Order of two Bloch levels at S in an orthorhombic lattice with space group Pccn

A particle in the infinite continuum has H = −∇² + V, with

V = 0.8 C₁ + 0.8 C₂ + C₃
C₁ = sin x sin y
C₂ = cos x cos y cos z
C₃ = cos x sin 2y sin z

The coordinates are the phases bᵢ·r of the cell's reciprocal basis, so ∇² = ∂x² + 1.5∂y² + 2∂z², with energies in units of ħ²b₁²/2m. Reciprocal vectors G = (h, j, l) have integer entries, and |G|² = h² + 1.5j² + 2l².

At Bloch vector k = (1/2, 1/2, 0), sector A is even under (x, y, z) → (x, −y + π, z + π), and odd under (−x + π, y, z + π). Sector B is odd under (−x + π, y, z + π) and (x, −y + π, z + π). Bound their lowest levels, E_A and E_B, and Δ = E_B − E_A.

Bounds are rounded outwards (lower ones down, upper ones up), and each term in a sum's upper bound is rounded up. Percentages, and bounds on Δ for this V, come from the printed numbers.

Term by term V ≥ −(0.8×1 + 0.8×1 + 1×1) = −2.6, and subdividing the cell proves V ≥ v = −1.29.

Sector A has symmetrized waves of kinetic energy 0.625, 2.625, 2.625, …, of which twelve are needed.

function | kinetic energy t | mean square
f₁ = cos(x/2 + y/2) − sin(x/2 − y/2) | 0.625 | 1
f₂ = sin(3x/2 + y/2) + cos(3x/2 − y/2) | 2.625 | 1
f₃ = cos(x/2 + y/2) cos z + sin(x/2 − y/2) cos z | 2.625 | 1/2
f₄ = sin(x/2 + 3y/2) − cos(x/2 − 3y/2) | 3.625 | 1
f₅ = sin(3x/2 + y/2) cos z − cos(3x/2 − y/2) cos z | 4.625 | 1/2
f₆ = cos(3x/2 + 3y/2) + sin(3x/2 − 3y/2) | 5.625 | 1
f₇ = sin(x/2 + 3y/2) sin z + cos(x/2 − 3y/2) sin z | 5.625 | 1/2
f₈ = sin(x/2 + 3y/2) cos z + cos(x/2 − 3y/2) cos z | 5.625 | 1/2
f₉ = cos(3x/2 + 3y/2) cos z − sin(3x/2 − 3y/2) cos z | 7.625 | 1/2
f₁₀ = cos(3x/2 + 3y/2) sin z − sin(3x/2 − 3y/2) sin z | 7.625 | 1/2
f₁₁ = cos(x/2 + 5y/2) sin z + sin(x/2 − 5y/2) sin z | 11.625 | 1/2
f₁₂ = sin(3x/2 + 5y/2) sin z − cos(3x/2 − 5y/2) sin z | 13.625 | 1/2

C₁f₁ = −(1/4) f₁ + (1/4) f₂ − (1/4) f₄ − (1/4) f₆
C₂f₁ = (1/4) f₃ − (1/4) f₅ + (1/4) f₈ + (1/4) f₉
C₃f₁ = (1/4) f₇ + (1/4) f₁₀ − (1/4) f₁₁ + (1/4) f₁₂
Vf₁ = −0.2 f₁ + 0.2 f₂ + 0.2 f₃ − 0.2 f₄ − 0.2 f₅ − 0.2 f₆ + 0.25 f₇ + 0.2 f₈ + 0.2 f₉ + 0.25 f₁₀ − 0.25 f₁₁ + 0.25 f₁₂

So f₁ has energy θ = 0.625 − 0.2 = 0.425, and squared couplings (after normalization) w₂ = 0.2² = 0.04, w₃ = 0.2²/2 = 0.02, w₄ = 0.2² = 0.04, w₅ = 0.2²/2 = 0.02, w₆ = 0.2² = 0.04, w₇ = 0.25²/2 = 0.03125, w₈ = 0.2²/2 = 0.02, w₉ = 0.2²/2 = 0.02, w₁₀ = 0.25²/2 = 0.03125, w₁₁ = 0.25²/2 = 0.03125 and w₁₂ = 0.25²/2 = 0.03125. Orthogonal to f₁, H ≥ t + v ≥ 2.625 − 1.29 = 1.335. By the Schur complement, any E below 1.335 with Σ w/(t + v − E) ≤ θ − E is a lower bound. At E = 0.3 the sum is 0.06/1.035 + 0.04/2.035 + 0.02/3.035 + 0.09125/4.035 + 0.05125/6.035 + 0.03125/10.035 + 0.03125/12.035 ≤ 0.058 + 0.020 + 0.007 + 0.023 + 0.009 + 0.004 + 0.003 = 0.124, and θ − E = 0.125, so E_A ≥ 0.3. Temple's inequality, with variance Σw = 0.325 and the second level at least 1.335, gives 0.425 − 0.325/0.91 ≥ 0.06. V averages 0 in f₂, so f₁ + u f₂ has energy (0.425 + 0.4 u + 2.625 u²)/(1 + u²), and u = −0.09 gives E_A ≤ 0.41.

Sector B starts at t = 0.625, 2.625, 2.625, …, of which twelve are needed.

function | t | mean square
g₁ = sin(x/2 + y/2) − cos(x/2 − y/2) | 0.625 | 1
g₂ = cos(3x/2 + y/2) + sin(3x/2 − y/2) | 2.625 | 1
g₃ = sin(x/2 + y/2) cos z + cos(x/2 − y/2) cos z | 2.625 | 1/2
g₄ = cos(x/2 + 3y/2) − sin(x/2 − 3y/2) | 3.625 | 1
g₅ = cos(3x/2 + y/2) cos z − sin(3x/2 − y/2) cos z | 4.625 | 1/2
g₆ = sin(3x/2 + 3y/2) + cos(3x/2 − 3y/2) | 5.625 | 1
g₇ = cos(x/2 + 3y/2) cos z + sin(x/2 − 3y/2) cos z | 5.625 | 1/2
g₈ = cos(x/2 + 3y/2) sin z + sin(x/2 − 3y/2) sin z | 5.625 | 1/2
g₉ = sin(3x/2 + 3y/2) sin z − cos(3x/2 − 3y/2) sin z | 7.625 | 1/2
g₁₀ = sin(3x/2 + 3y/2) cos z − cos(3x/2 − 3y/2) cos z | 7.625 | 1/2
g₁₁ = sin(x/2 + 5y/2) sin z + cos(x/2 − 5y/2) sin z | 11.625 | 1/2
g₁₂ = cos(3x/2 + 5y/2) sin z − sin(3x/2 − 5y/2) sin z | 13.625 | 1/2

C₁g₁ = (1/4) g₁ + (1/4) g₂ + (1/4) g₄ − (1/4) g₆
C₂g₁ = −(1/4) g₃ − (1/4) g₅ − (1/4) g₇ + (1/4) g₁₀
C₃g₁ = (1/4) g₈ − (1/4) g₉ − (1/4) g₁₁ − (1/4) g₁₂
Vg₁ = 0.2 g₁ + 0.2 g₂ − 0.2 g₃ + 0.2 g₄ − 0.2 g₅ − 0.2 g₆ − 0.2 g₇ + 0.25 g₈ − 0.25 g₉ + 0.2 g₁₀ − 0.25 g₁₁ − 0.25 g₁₂

Here θ = 0.625 + 0.2 = 0.825, and w₂ = 0.2² = 0.04, w₃ = 0.2²/2 = 0.02, w₄ = 0.2² = 0.04, w₅ = 0.2²/2 = 0.02, w₆ = 0.2² = 0.04, w₇ = 0.2²/2 = 0.02, w₈ = 0.25²/2 = 0.03125, w₉ = 0.25²/2 = 0.03125, w₁₀ = 0.2²/2 = 0.02, w₁₁ = 0.25²/2 = 0.03125 and w₁₂ = 0.25²/2 = 0.03125. E must stay below 2.625 − 1.29 = 1.335. At E = 0.66 the sum is 0.06/0.675 + 0.04/1.675 + 0.02/2.675 + 0.09125/3.675 + 0.05125/5.675 + 0.03125/9.675 + 0.03125/11.675 ≤ 0.089 + 0.024 + 0.008 + 0.025 + 0.010 + 0.004 + 0.003 = 0.163, and θ − E = 0.165, so E_B ≥ 0.66. Temple's inequality, with variance Σw = 0.325, gives 0.825 − 0.325/0.51 ≥ 0.18. V averages 0 in g₂, so g₁ + u g₂ has energy (0.825 + 0.4 u + 2.625 u²)/(1 + u²), and u = −0.11 gives E_B ≤ 0.81.

So far 0.25 ≤ Δ ≤ 0.51, which already puts A lower. Now let P project on a sector's n functions of least kinetic energy, listed above or not. Ritz's upper bound ignores the rest. Schur's lower bound keeps the couplings to them, but lowers V to −1.29 among them. Aronszajn's lowers W = V + 1.29 ≥ 0 to WP(PWP)⁻¹PW, and also bounds the second level, which Temple's inequality needs.

sector | n | Ritz (upper) | Schur | Aronszajn | Temple | (upper − best lower)/splitting | time
A | 1 | 0.43 | 0.30 | 0.31 | 0.06 | 31% | 4 ms
A | 4 | 0.399 | 0.336 | 0.340 | 0.249 | 15% | 6 ms
A | 10 | 0.367 | 0.351 | 0.352 | 0.306 | 3.9% | 4 ms
A | 28 | 0.3564 | 0.3535 | 0.3535 | 0.3381 | 0.75% | 8 ms
A | 63 | 0.353814 | 0.353790 | 0.353790 | 0.353515 | 0.0062% | 17 ms
A | 153 | 0.35379146 | 0.35379131 | 0.35379131 | 0.35378829 | 3.9×10⁻⁵% | 62 ms
B | 1 | 0.83 | 0.66 | 0.67 | 0.18 | 42% | 4 ms
B | 4 | 0.792 | 0.716 | 0.720 | 0.597 | 19% | 6 ms
B | 10 | 0.752 | 0.735 | 0.736 | 0.683 | 4.2% | 4 ms
B | 28 | 0.7407 | 0.7381 | 0.7381 | 0.7235 | 0.68% | 9 ms
B | 63 | 0.738419 | 0.738387 | 0.738387 | 0.737999 | 0.0083% | 19 ms
B | 153 | 0.73838899 | 0.73838875 | 0.73838875 | 0.73838365 | 6.2×10⁻⁵% | 69 ms

Hence 0.38459729 ≤ Δ ≤ 0.38459768, and A is lower. Among all the levels at this k (uncertified), E_A is shared by bands 1 and 2 and E_B is shared by bands 3 and 4.

First-order perturbation theory gives Δ = 0.4. Second order gives 0.425 − 0.06/2 − 0.04/3 − 0.02/4 − 0.09125/5 − 0.05125/7 − 0.03125/11 − 0.03125/13 ≈ 0.34585 for A, which is provably too low, by about 2.1% of |Δ|. For B it gives 0.825 − 0.06/2 − 0.04/3 − 0.02/4 − 0.09125/5 − 0.05125/7 − 0.03125/11 − 0.03125/13 ≈ 0.74585, which is provably too high, by about 1.9% of |Δ|.

With λV in place of V, second order predicts Δ ≈ 0.4 λ.

λ | predicted | certified Δ
−1 | −0.400 | [−0.385, −0.384]
0.25 | 0.100 | [0.0997, 0.0998]
0.5 | 0.200 | [0.198, 0.199]
1 | 0.400 | [0.384, 0.385]
2 | 0.800 | [0.690, 0.691]
4 | 1.60 | [1.01, 1.02]